Replacing the long-range repulsion in an acyclic C₁₂H₁₄ hydrocarbon by a short-range lower bound

The molecule is C₁₂H₁₄, with the SMILES C=CC(=C)C=CC(=C)C(=C)C=C. Its 12 carbons, numbered in that order, have one π orbital each, and the 11 bonds are 1–2–3–4, 5–6–7–8, 9–10, 11–12, 3–5, 7–9 and 9–11. The Hamiltonian is H = −t Σ hᵢⱼ + U Σ nᵢ↑nᵢ↓ + Σ Vᵢⱼ(nᵢ − 1)(nⱼ − 1), where hᵢⱼ = Σσ (c†ᵢσ cⱼσ + h.c.) hops along a bond. Here t = 2.4 eV and U = 11.26 eV. The geometry is idealized as flat, with bonds of 1.4 Å and 120° angles; 1–2–3–5, 2–3–5–6, 3–5–6–7, 5–6–7–9, 6–7–9–11 and 7–9–11–12 are trans. The last sum has each pair of atoms once. At r Å apart, Vᵢⱼ is Ohno's form U/√(1 + (Ur/14.4)²) rounded to 0.01 eV, which at the shortest distances gives 7.59 eV at 1.40 Å, 5.25 eV at 2.425 Å and 4.68 eV at 2.80 Å.

E₀ is the lowest energy of this finite Pariser–Parr–Pople model with 12 π electrons. How much of the repulsion can a short-range model keep, while staying below it as an operator?

Bounds are rounded outwards (lower ones down, upper ones up), and the uniform repulsion W is rounded down. Errors come from the printed numbers.

Up to one-body terms the repulsion is ½Σᵢⱼ Vᵢⱼnᵢnⱼ, with Vᵢᵢ = U. Some of its rows are:
atom 1: 11.26, 7.59, 5.25, 4.68, 3.67, 2.87, 2.31, 2.20, 1.95, 1.92, 1.67, 1.47
atom 2: 7.59, 11.26, 7.59, 5.25, 5.25, 3.67, 2.87, 2.77, 2.31, 2.20, 1.95, 1.67
atom 3: 5.25, 7.59, 11.26, 7.59, 7.59, 5.25, 3.67, 3.28, 2.87, 2.77, 2.31, 1.95
atom 4: 4.68, 5.25, 7.59, 11.26, 5.25, 4.68, 3.28, 2.77, 2.77, 2.87, 2.20, 1.92
atom 5: 3.67, 5.25, 7.59, 5.25, 11.26, 7.59, 5.25, 4.68, 3.67, 3.28, 2.87, 2.31
atom 6: 2.87, 3.67, 5.25, 4.68, 7.59, 11.26, 7.59, 5.25, 5.25, 4.68, 3.67, 2.87

Put xᵢ = nᵢ − 1, so that Σxᵢ = 0; all eigenvalues below are on such neutral vectors. If V − W is positive semidefinite on them, dropping ½x·(V − W)x can only lower the energy. This is Onsager's argument, and it leaves the repulsion W and a one-body potential. The simpler model's ground state, tried in the full H, also gives an upper bound. A uniform on-site W can be as large as V's least eigenvalue, 1.779 eV, whose charge pattern is (0.04, −0.08, 0.20, −0.10, −0.24, 0.35, −0.55, 0.23, 0.52, −0.21, −0.27, 0.11). With W = 1.77 eV, the dropped term's mean in H's numerical ground state is spread over V's eigenvectors as follows.

eigenvalue v | ⟨x²⟩ along it | ½(v − 1.77)⟨x²⟩
1.779 | 0.6964 | 0.003
2.034 | 0.6651 | 0.088
2.620 | 0.6342 | 0.270
3.386 | 0.5675 | 0.459
4.419 | 0.4981 | 0.660
4.754 | 0.4644 | 0.693
6.019 | 0.2314 | 0.492
7.721 | 0.1752 | 0.521
8.492 | 0.1385 | 0.465
12.951 | 0.0644 | 0.360
23.474 | 0.0288 | 0.313

A small semidefinite program then chooses, for each of three ranges, a W that is positive semidefinite on neutral vectors and makes that mean nearly least, and V − W ⪰ 0 is checked exactly after rounding. The longest-ranged W is not shown. The table has each entry where some W isn't 0.

atom or pair | V | W on-site | W up to one bond
1 | 11.26 | 4.30 | 5.58
2 | 11.26 | 1.92 | 4.23
3 | 11.26 | 0.13 | 4.52
4 | 11.26 | 4.08 | 6.05
5 | 11.26 | 2.36 | 3.42
6 | 11.26 | 1.95 | 3.81
7 | 11.26 | 0.17 | 3.31
8 | 11.26 | 4.99 | 5.23
9 | 11.26 | 1.37 | 3.38
10 | 11.26 | 3.50 | 4.70
11 | 11.26 | 0.52 | 4.87
12 | 11.26 | 5.13 | 6.17
1–2 | 7.59 | 0 | 1.68
2–3 | 7.59 | 0 | 1.35
3–4 | 7.59 | 0 | 1.81
3–5 | 7.59 | 0 | 1.29
5–6 | 7.59 | 0 | 0.74
6–7 | 7.59 | 0 | 1.10
7–8 | 7.59 | 0 | 0.96
7–9 | 7.59 | 0 | 0.82
9–10 | 7.59 | 0 | 0.77
9–11 | 7.59 | 0 | 1.23
11–12 | 7.59 | 0 | 2.14

Each interacting model's energy is certified by Barta's inequality in Lieb's cone of spin-reflection-positive states, in about 5.2 s. The best determinant found, which breaks spin symmetry with |n↑ − n↓| up to 0.49, gives −22.186 eV, which is 1.992 eV above the last row's upper bound. Errors are measured from that bound, as shares of this correlation energy.

W | largest eigenvalue of V − W | dropped term's mean in H's state | Σ⟨nᵢ↑nᵢ↓⟩ in the simpler model | E₀ ≥ | E₀ ≤ | lower bound's error
none (Hartree) | 23.47 | 8.008 | 3.00 | −34.236 | −21.825 | 505%
uniform on-site | 21.70 | 4.324 | 2.58 | −29.301 | −23.168 | 257%
on-site | 21.29 | 3.058 | 2.34 | −27.745 | −23.545 | 179%
up to one bond | 16.31 | 1.221 | 2.19 | −25.519 | −24.034 | 67%
up to two bonds | 14.25 | 0.719 | 2.15 | −24.957 | −24.108 | 39%
all of V | 0.00 | 0.000 | 2.08 | −24.179 | −24.178 | –

Cutting V off in the fluctuations x, while keeping the one-body potential, isn't safe. Taking U alone or U and the bonds' Vᵢⱼ as W leaves least eigenvalues of −9.48 and −10.55 eV in V − W, and gives energies of about −13.791 and −28.033 eV, the first of which is above E₀.